Ground-state energy in 7 dimensions of matter with the softened repulsion 1/(r² + 1)⁵

Identical classical particles lie in 7 dimensions at mean density 1, with the pair energy v(r) = 1/(r² + 1)⁵. Bound e₀, the infimum of the energy per particle e over all periodic configurations, with any cell and any number of particles in it.

Bounds are rounded outwards (lower ones down, upper ones up). Gaps come from the printed bounds, and shares of the slack are rounded so that they add up.

The potential is a mixture of Gaussians, v = ∫ exp(−τr²) dμ with dμ = τ⁴ exp(−τ) dτ/Γ(5). Each is positive and has a positive transform, so it contributes at least the larger of 0 and [(π/τ)^(7/2) − 1]/2. So split v at τ = π into the narrow part s and the wide part w, with ŵ(k) = ∫₀^π (π/τ)^(7/2) exp(−π²k²/τ) dμ. Poisson summation gives
e = b + ½ Σ n s(r) + ½ Σ m ŵ(k),
where n is the mean number of partners at distance r, m ≥ 0 is the Bragg intensity at |k| > 0 (1 for each reciprocal vector of a lattice), and transforms use exp(−2πik·x). Both sums are nonnegative, as in Onsager's argument, so e₀ ≥ b = [ŵ(0) − w(0)]/2 ≈ (1.82922763 − 0.20906344)/2, which rounds down to 0.8100820.

The lowest six of 8 crystals, with both sums taken over all shells and their tails bounded:
crystal | first two r (n) | ½ Σ n s | first two k (m) | ½ Σ m ŵ | e, at most
D₇⁺ | 1.323 (64), 1.414 (84) | 0.021348 | 1.323 (64), 1.414 (84) | 0.020968 | 0.852398
E₇* | 1.287 (56), 1.486 (126) | 0.0225095 | 1.346 (126), 1.903 (756) | 0.0216659 | 0.854258
E₇ | 1.346 (126), 1.903 (756) | 0.022059 | 1.287 (56), 1.486 (126) | 0.022119 | 0.854260
D₇* | 1.104 (14), 1.461 (128) | 0.0313030 | 1.281 (84), 1.811 (574) | 0.0275104 | 0.868896
D₇ | 1.281 (84), 1.811 (574) | 0.027986 | 1.104 (14), 1.461 (128) | 0.030900 | 0.868969
A₇* | 1.085 (16), 1.421 (56) | 0.0377035 | 1.219 (56), 1.724 (420) | 0.0333803 | 0.881166

The sums can't both be small. For any radial Schwartz function g, Σ n g(r) − Σ m ĝ(k) = ĝ(0) − g(0), so g ≤ s and ĝ ≥ −ŵ give Cohn and Kumar's bound e₀ ≥ b + [ĝ(0) − g(0)]/2. One shell, the same in r and k, satisfies this identity for every cubic in x = πr² times e⁻ˣ if 8x² − 66x + 99 = 0 and n = m = eˣ/((4/7)x − 1). The larger root is x = 6.279, so r = 1.4138 and n = 206.1. A cubic can thus gain at most (206.1/2)(0.0001745 + 0.0001714), which rounds up to 0.0357. With x = πr² and y = πk², the transform takes x, x², x³ times e⁻ˣ to 3.5 − y, 15.75 − 9y + y², 86.625 − 74.25y + 16.5y² − y³ times e⁻ʸ. So
g = (−0.0344 + 0.004575x + 0.01047x² − 0.001271x³) e⁻ˣ has
ĝ = (0.036414625 − 0.00443325y − 0.0105015y² + 0.001271y³) e⁻ʸ.
Interval arithmetic proves both inequalities for this pair, which gains 0.0354073125: e₀ ≥ 0.8454.

Optimized polynomials, verified in the same way. Gaps are relative to the correlation energy, 0.1623, by which the upper bound undercuts the 1.0147 of uncorrelated particles. The shells (uncertified) are the first with a weight over 0.001 in the relaxed optimum, the cheapest n, m ≥ 0 that obey Poisson's formula to that degree. No configuration need have them.
degree | r (n) | k (m) | lower bound | gap | seconds
3 | 1.414 (206) | 1.414 (206) | 0.84572 | 4.1% | 0.04
7 | 1.374 (154), 2.037 (1574) | 1.374 (154), 2.037 (1574) | 0.85019 | 1.4% | 0.08
11 | 1.368 (147), 1.988 (1161) | 1.368 (147), 1.988 (1161) | 0.85086 | 0.95% | 0.1
19 | 1.366 (145), 1.972 (1041) | 1.366 (145), 1.972 (1041) | 0.85105 | 0.83% | 0.1
31 | 1.366 (145), 1.971 (1031) | 1.366 (145), 1.971 (1031) | 0.851065 | 0.82% | 0.2
So 0.851065 ≤ e₀ ≤ 0.852398.

On the D₇⁺ crystal, the slack n (s − g)/2 or m (ŵ + ĝ)/2 of the last g is shared as 26.3% at r = 1.323, 21.0% at r = 1.414, 1.5% at r = 1.936, 26.3% at k = 1.323, 21.1% at k = 1.414, 1.5% at k = 1.936 and 2.3% farther out.

With the g of degree 31, Σ n (s − g) is at most twice the gap of 0.001333 in any configuration at least as good as the best crystal here. For r ≤ 1.1, s − g ≥ 0.0016, so a particle averages at most 1.7 partners there, where an ideal gas has 9.2.